The saturation field of the extended Hubbard model on the triangular bilayer

Spin-½ electrons move on an infinite two-dimensional lattice with sites A and B in each cell. Each cell's bonds, with the far end's cell offset in brackets, are of two types:
  α: A–A(1,0), B–B(1,0), A–A(0,1), B–B(0,1), A–A(1,1), B–B(1,1), with t = 1, V = 1.5
  β (between the layers): A–B, with t = 0.5, V = 0.75
Each site has seven bonds.

  H = Σ_bonds [−t T_ij + V q_i q_j] + Σ_sites (U/2) q_i²,

with T_ij = Σ_σ (c†_iσ c_jσ + h.c.) and q_i = n_i − 1. Here U = 4. There is n = 1 electron per site. A field adds −ω times the total Sᶻ. What is the least ω = ω_c at which the state with all spins up is a ground state?

Bounds are rounded outwards (lower ones down, upper ones up), and Lanczos's values of Δ up; a tiny safety margin can shift even round values. Percentages come from the printed bounds.

A lower bound on ω_c. The polarized state cannot hop, and is an eigenstate of H with energy 0 per site. If one flipped spin changes H by Δ, a dilute gas of them wins for ω < −Δ. Apply S⁻_A − S⁻_B, summed over the cells R with phase exp(ik·R) at k = (0, π). Lanczos's recursion from this state has the diagonal elements 0, 173/68, ≈3.5363, ≈4.2963, ≈3.8438 and squared couplings 17, 6537/289, ≈20.953, ≈21.783. Numbers marked ≈ are rounded from exact fractions, which the later steps use. Two vectors give Δ = 173/136 − √(29929/18496 + 17) ≤ −3.0428, and further ones −4.2981, −4.7789 and −4.9968.
A larger basis has every configuration, up to translation, that H reaches in a few steps from a flip within one site. With 112 of them, the lowest Δ is about −0.283 at k = (0, 0), −3.060 at (0, π/2), −4.941 at (0, π), −1.845 at (π/3, −π/3), −4.066 at (2π/3, −2π/3), −5.697 at (2π/3, 2π/3) and −5.205 at (π, π/2). At k = (2π/3, 2π/3) the proved bounds are:
steps | configurations | ω_c is at least
1 | 16 | 4.0027
2 | 52 | 5.2379
3 | 112 | 5.6974
4 | 196 | 5.9032
6 | 436 | 6.0551
8 | 772 | 6.0999
The flip can also fall apart. A hole at k = (2π/3, 2π/3) changes H by at most −1.4999, and a distant down electron at k = (0, 0) by at most −4.5000, so ω_c ≥ 5.9999, which is no better.

An upper bound. Spread the terms of one cell of H − ωSᶻ − μ Σ q_i over equivalent places in a cluster operator h, or in several (I, II, …). The whole is then a positive sum of symmetric copies of these, so if all spins up is lowest in each, it is an exact ground state. The table has the least ω for which this was proved, with each type of term's total shared equally and with the shares optimized. In equal sharing, each of several clusters counts once for every symmetric copy that it has per cell. All sites are equivalent. Sites are named by position, so B10 is site B of cell (1,0).
row | sites | bonds | equal weights | optimized | excess over 6.0999 | seconds
(a) | A00 A01; A00 B00 | 1α; 1β | 17.623 | 16.190 | 165% | <0.1
(b) | A00 B00 A01 | 1α 1β | 23.398 | 14.949 | 145% | 0.1
(c) | A00 B00 A01 A11 | 3α 1β | 13.486 | 9.814 | 61% | 0.2
(d) | A00 B00 A01 A10 A11 | 5α 1β | 12.428 | 8.881 | 46% | 0.2
(e) | A00 B00 A01 B01 A11 B11 | 6α 3β | 9.593 | 9.593 | 57% | 0.5
(f) | A00 A01 B01 A02 A11 A12 | 7α 1β | 11.181 | 8.398 | 38% | 0.9
(g) | A00 B00 A01 B01 A10 A11 B11 | 8α 3β | 10.530 | 8.655 | 42% | 3
(h) | A00 A01 A10 A11 B11 A12 A21 | 9α 1β | 11.127 | 8.067 | 32% | 3

Row (a), with sites numbered from 1 as listed, has bonds α 12 in I and β 12 in II. At ω = 16.19 and μ = 0, take
  h on I = −6 T_12 + 3.692(q_1² + q_2²)/2 + 9 q_1 q_2 − 29.889(Sᶻ_1 + Sᶻ_2)/2.
  h on II = −0.5 T_12 + 0.308(q_1² + q_2²)/2 + 0.75 q_1 q_2 − 2.491(Sᶻ_1 + Sᶻ_2)/2.
All spins up has −14.9445 and −1.2455. With Sᶻ lower by ½, 1, 3/2, … the lowest levels exceed that by about 3.32, 0.0005, 18.26, 29.89 on I; 0.28, 0.0004, 1.52, 2.49 on II. So ω_c ≤ 16.19.

Row (b) has bonds α 13, β 12. At ω = 14.95 and μ = 0, take
  h = −6 T_13 − 0.5 T_12 + 3.327 q_1² − 0.089 q_2² + 0.762 q_3² + 9 q_1 q_3 + 0.75 q_1 q_2 − 14.949 Sᶻ_1 − 0.257 Sᶻ_2 − 14.694 Sᶻ_3.
All spins up has −14.95. The levels exceed that by about 0.0002, 0.002, 0.08, 0.36, 18.40, 29.90. So ω_c ≤ 14.95. The table's 14.949 has a separate certificate, not shown, with less rounded coefficients.

Row (d) has bonds α 13 14 15 35 45, β 12. At ω = 8.89 and μ = −1.191, take
  h = −2.032(T_13 + T_14)/2 − 1.997 T_15 − 1.971(T_35 + T_45)/2 − 0.5 T_12 + 2.392 q_1² − 0.092 q_2² + 0.692(q_3² + q_4²)/2 + 1.008 q_5² + 4.264(q_1 q_3 + q_1 q_4)/2 + 2.644 q_1 q_5 + 2.092(q_3 q_5 + q_4 q_5)/2 + 0.75 q_1 q_2 + 0.818 q_1 − 0.067 q_2 + 0.75(q_3 + q_4)/2 + 0.881 q_5 − 6.163 Sᶻ_1 − 0.61 Sᶻ_2 − 5.448(Sᶻ_3 + Sᶻ_4)/2 − 5.559 Sᶻ_5.
All spins up has −8.89. The levels exceed that by about 0.06, 0.004, 0.005, 0.47, 1.15, 2.66, 4.36, 7.27, 13.57, 17.78. So ω_c ≤ 8.89. The table's 8.881 has a separate certificate.

Row (f) has bonds α 12 15 24 25 26 46 56, β 23. At ω = 8.4 and μ = −1.172, take
  h = −1.567(T_12 + T_24)/2 − 1.545(T_15 + T_46)/2 − 2.438(T_25 + T_26)/2 − 0.45 T_56 − 0.5 T_23 + 0.483(q_1² + q_4²)/2 + 2.466 q_2² − 0.081 q_3² + 1.132(q_5² + q_6²)/2 + 3.823(q_1 q_2 + q_2 q_4)/2 + 0.504(q_1 q_5 + q_4 q_6)/2 + 3.984(q_2 q_5 + q_2 q_6)/2 + 0.689 q_5 q_6 + 0.75 q_2 q_3 + 0.556(q_1 + q_4)/2 + 0.87 q_2 − 0.088 q_3 + 1.006(q_5 + q_6)/2 − 3.975(Sᶻ_1 + Sᶻ_4)/2 − 5.902 Sᶻ_2 − 0.662 Sᶻ_3 − 6.261(Sᶻ_5 + Sᶻ_6)/2.
All spins up has −8.4. The levels exceed that by about 0.05, 0.0007, 0.007, 0.06, 0.62, 1.63, 2.51, 4.13, 5.99, 8.25, 13.75, 16.80. So ω_c ≤ 8.4. The table's 8.398 has a separate certificate.

Row (h) is best, and equal weights reach only 9.593. Result: 6.0999 ≤ ω_c ≤ 8.067. So no larger complex can lie more than 1.9671 per flip below the best of the trial states. The upper bound comes from row (h), by a separate certificate that is not shown.